A Delsarte–Yudin test of a Reed–Solomon code of length 3 and dimension 2 over GF(3) with all antipodes as a ground state of 1/(r² + 1)² on S⁵

N = 18 classical particles lie on the unit sphere in ℝ⁶, and r is the chord between two. The energy E sums 1/(r² + 1)² over all 153 pairs, and E₀ is its minimum. The candidate is the values of all polynomials of degree below 2 over GF(3) at 3 fixed points, with each symbol replaced by a vertex of an equilateral triangle centred at 0 and the whole vector normalized, together with their negatives.

Bounds are rounded outwards (lower ones down, upper ones up). Unlike other decimals, differences from a bound (also as percentages) use its printed value.

Words that differ in w places have the inner product 1 − (1/2)w. Any 2 symbols determine a word, so inclusion–exclusion counts its partners as 6 at w = 2, 2 at w = 3. The negatives repeat each count with the opposite sign.

With t = x·y = 1 − r²/2, a pair has f(t) = 1/(3 − 2t)². The zonal polynomials of S⁵ are P₁ = t, P₂ = (6t² − 1)/5, P₃ = (8t³ − 3t)/5, P₄ = (80t⁴ − 48t² + 3)/35, … Decimals are calculated from unrounded values, and then rounded.
t | partners n | f | P₂ | P₃ | P₄
−1 | 1 | 1/25 | 1 | −1 | 1
−1/2 | 2 | 1/16 | 1/10 | 1/10 | −4/35
0 | 12 | 1/9 | −1/5 | 0 | 3/35
1/2 | 2 | 1/4 | 1/10 | −1/10 | −4/35
So E/N = ½ Σ n f = 1199/1200. The candidate's structure factors S_k = 1 + Σ n P_k are S₁ = 0, S₂ = 0, S₃ = 0, S₄ = 18/7, so it's a 3-design. Any configuration's S_k are sums of squares, and for h = Σ c_k P_k,
2E/N = 18c₀ − h(1) + Σ n (f − h) + Σ_(k≥1) c_k S_k.
A bound needs h ≤ f and c₁, c₂, … ≥ 0.

Interpolating f at its own −1, −1/2, −1/2, 0, 0, 1/2, 1/2 gives Newton coefficients 1/25, 9/200, 7/200, 31/900, 41/1350, 28/675, 71/1350, and h = 37567/259200 + (755/3456) P₁ + (3257/16200) P₂ + (1475/10368) P₃ + (6911/86400) P₄ + (91/2592) P₅ + (71/7200) P₆. It proves E₀/N ≥ 0.8885, and misses the candidate by (c₄S₄ + c₆S₆)/2 ≈ 0.111.

In an ideal 3-design, the 17 partners would have Σt = −1, Σt² = 2, Σt³ = −1. Gauss quadrature puts them at the roots of 11t² + 5t − 1, that is at −0.6048, 0.1503, with weights 4.71, 12.29. Let h touch f nearby. The divided differences of f at −3/5, −3/5, 1/5, 1/5 are
order 0: 25/441, 25/441, 25/169, 25/169
order 1: 500/9261, 8500/74529, 500/2197
order 2: 0.075075, 137500/968877
order 3: 0.083553
Newton's products expand as
t + 3/5 = 3/5 + P₁
(t + 3/5)² = 79/150 + (6/5) P₁ + (5/6) P₂
(t + 3/5)²(t − 1/5) = 71/750 + (99/200) P₁ + (5/6) P₂ + (5/8) P₃
So h = 0.13653 + (11000/59319) P₁ + 0.13219 P₂ + 0.05222 P₃. The slack f − h = (2500/20346417)(t + 3/5)²(t − 1/5)²(1293 − 680t)/(3/2 − t)² is nonnegative on [−1, 1). Hence E₀/N ≥ (18c₀ − h(1))/2 ≈ (18 × 0.13653 − 0.50638)/2, and
0.9755 ≤ E₀/N ≤ 0.9992.

These bounds differ by 0.0237, which is 9.8% of the 0.241 saved over random positions. Of the slack, 19.0% comes from t = −1, 1.0% from t = −1/2, 25.9% from t = 0 and 54.1% from t = 1/2. The candidate is not a ground state: numerical descent reaches a verified E/N ≤ 0.9814, which is below the candidate's E/N by 0.0178, or 75% of the gap. So 0.9755 ≤ E₀/N ≤ 0.9814.

Lower degrees give 0.87 (degree 1, contacts at −0.059) and 0.949 (degree 2, contacts at −1, 0.063).